Stacking of close-packed layers, with J₁, J₂, J₃ and J₄

An infinite stack of close-packed layers has each layer in position A, B or C, unlike the one below. Let σᵢ = +1 if the step to layer i is A→B, B→C or C→A, and −1 otherwise. The energy is the sum over i of w = −J₁σᵢ₋₁σᵢ − J₂σᵢ₋₂σᵢ − J₃σᵢ₋₃σᵢ − J₄σᵢ₋₄σᵢ. Bound the least energy per layer, E₀, over all sequences, for (J₁, J₂, J₃, J₄) = (−3, −1, 2, −2), (−1, −2, −1, −2) and (−2, −2, 2, 1).

Call a layer h if its two neighbours have the same position, and c otherwise. Then σ changes sign exactly at the h layers, so the letters fix every term. A sequence is a walk v → v′ on 8 states, the last three symbols, and w(x) is the cost of appending x. For any function u, u(v′) − u(v) telescopes, so E₀ ≥ min [w + u(v′) − u(v)] over all steps. Any cycle's mean cost is an upper bound, and the best u reaches the minimum mean cycle.

For (−3, −1, 2, −2), no step is cheaper than appending h to hhc, so E₀ ≥ −3 − 1 − 2 − 2 = −8. Let fₖ(v) = min [w + fₖ₋₁(v′)], with f₀ = 0, be the least cost of k steps from v.

v | w(c) | w(h) | f₁ | f₂ | f₃ | f₄
ccc | 4 | −4 | −4 | −6 | −8 | −12
cch | 2 | −2 | −2 | −4 | −8 | −14
chc | 4 | −4 | −4 | −10 | −12 | −16
chh | 2 | −2 | −2 | −6 | −12 | −18
hcc | 0 | 0 | 0 | −4 | −6 | −8
hch | 6 | −6 | −6 | −8 | −12 | −18
hhc | 8 | −8 | −8 | −14 | −16 | −20
hhh | −2 | 2 | −2 | −10 | −16 | −18

Cutting the walk into free pieces of k steps gives E₀ ≥ min fₖ/k = −8, −7, −16/3, −5. Karp's algorithm finds the cycle (chhh) = 8H, which gives E₀ ≤ −9/2, leaving gaps of 41%, 29%, 9.8%, 5.9%. Gaps are relative to the full range of the energy per layer, from the minimum to the maximum mean cycle, 17/2. Take u = min [fₖ + (9/2)k] over k = 0 to 4. Then no excess Δ = w + u(v′) − u(v) + 9/2 is negative:

v | u | Δ(c) | Δ(h)
ccc | 0 | 17/2 | 1/2
cch | 0 | 11/2 | 5/2
chc | −1 | 19/2 | 0
chh | 0 | 3/2 | 0
hcc | 0 | 9/2 | 9/2
hch | −3/2 | 11 | 0
hhc | −5 | 35/2 | 0
hhh | −5/2 | 0 | 13/2

Δ vanishes along hhh → hhc → hch → chh → hhh, which repeats (chhh), the polytype 8H with layers ABCBCBAB, so E₀ = (J₁ − J₃ + 2J₄)/2 = −9/2. No other cycle ties. A cheapest fault, …(chhh) chhchhh (chhh)…, pays 3/2 on chh → hhc. Now vary J₂ alone. As E₀ is concave, certificates at the crossings and limits (not shown) prove the whole table.

a ground state | E₀ | range
(ch) = 4H | 2 + J₂ | J₂ ≤ −17/2
(chh) = 9R | (J₂ − 11)/3 | −17/2 ≤ J₂ ≤ −5/2
(chhh) = 8H | −9/2 | −5/2 ≤ J₂ ≤ 11/2
(h) = 2H | 1 − J₂ | J₂ ≥ 11/2

For (−1, −2, −1, −2), no step is cheaper than appending h to ccc, so E₀ ≥ −1 − 2 − 1 − 2 = −6.

v | w(c) | w(h) | f₁ | f₂ | f₃ | f₄
ccc | 6 | −6 | −6 | −10 | −10 | −12
cch | −4 | 4 | −4 | −4 | −6 | −10
chc | 0 | 0 | 0 | −2 | −6 | −8
chh | 2 | −2 | −2 | −4 | −8 | −8
hcc | 2 | −2 | −2 | −6 | −8 | −8
hch | 0 | 0 | 0 | −2 | −4 | −8
hhc | 4 | −4 | −4 | −4 | −6 | −8
hhh | −2 | 2 | −2 | −6 | −6 | −8

So E₀ ≥ min fₖ/k = −6, −5, −10/3, −3. Karp's algorithm finds the cycle (cch) = 6H, which gives E₀ ≤ −2, leaving gaps of 50%, 38%, 17%, 13%. Gaps are relative to the full range, 8. Take u = min [fₖ + 2k] over k = 0 to 4. Then no excess Δ = w + u(v′) − u(v) + 2 is negative:

v | u | Δ(c) | Δ(h)
ccc | −6 | 8 | 0
cch | −2 | 0 | 6
chc | 0 | 0 | 2
chh | −2 | 4 | 0
hcc | −2 | 0 | 0
hch | 0 | 2 | 0
hhc | −2 | 6 | 0
hhh | −2 | 0 | 4

Δ vanishes along cch → chc → hcc → cch, which repeats (cch), the polytype 6H with layers ABCACB, so E₀ = (J₂ + 3J₃ + J₄ − J₁)/3 = −2. Other cycles, such as (ccch) = 8H and (chhh) = 8H, have no excess either. In all, 9 steps on 8 states lie on such cycles. The largest eigenvalue of their adjacency matrix is the root 1.2207 of x⁴ − x − 1, whose logarithm, 0.199, is the residual entropy per layer. Now vary J₂ alone.

a ground state | E₀ | range
(ch) = 4H | 2 + J₂ | J₂ ≤ −5
(cch) = 6H | (J₂ − 4)/3 | −5 ≤ J₂ ≤ −2
(ccch) = 8H | −2 | −2 ≤ J₂ ≤ 2
(h) = 2H | −J₂ | J₂ ≥ 2

For (−2, −2, 2, 1), no step is cheaper than appending h to chc, so E₀ ≥ −2 − 2 − 2 − 1 = −7.

v | w(c) | w(h) | f₁ | f₂ | f₃ | f₄
ccc | 1 | −1 | −1 | −4 | −7 | −12
cch | 3 | −3 | −3 | −6 | −11 | −12
chc | 7 | −7 | −7 | −8 | −13 | −16
chh | −3 | 3 | −3 | −8 | −9 | −14
hcc | 3 | −3 | −3 | −6 | −9 | −14
hch | 1 | −1 | −1 | −6 | −9 | −12
hhc | 5 | −5 | −5 | −6 | −11 | −14
hhh | −1 | 1 | −1 | −6 | −7 | −12

So E₀ ≥ min fₖ/k = −7, −4, −13/3, −4. Karp's algorithm finds the cycle (ch) = 4H, which gives E₀ ≤ −3, leaving gaps of 67%, 17%, 22%, 17%. Gaps are relative to the full range, 6. Take u = min [fₖ + 3k] over k = 0 to 4. Then no excess Δ = w + u(v′) − u(v) + 3 is negative:

v | u | Δ(c) | Δ(h)
ccc | 0 | 4 | 0
cch | −2 | 4 | 0
chc | −4 | 12 | 0
chh | −2 | 0 | 8
hcc | −2 | 8 | 0
hch | 0 | 0 | 0
hhc | −2 | 8 | 0
hhh | 0 | 0 | 4

Δ vanishes along hch → chc → hch, which repeats (ch), the polytype 4H with layers ABCB, so E₀ = J₂ − J₄ = −3. Other cycles, such as (chh) = 9R, have no excess either. In all, 5 steps on 4 states lie on such cycles. The largest eigenvalue of their adjacency matrix is the root 1.3247 of x³ − x − 1, whose logarithm, 0.281, is the residual entropy per layer. Now vary J₄ alone.

a ground state | E₀ | range
(chhh) = 8H | J₄ − 2 | J₄ ≤ −2
(chh) = 9R | (J₄ − 10)/3 | −2 ≤ J₄ ≤ 1
(ch) = 4H | −2 − J₄ | J₄ ≥ 1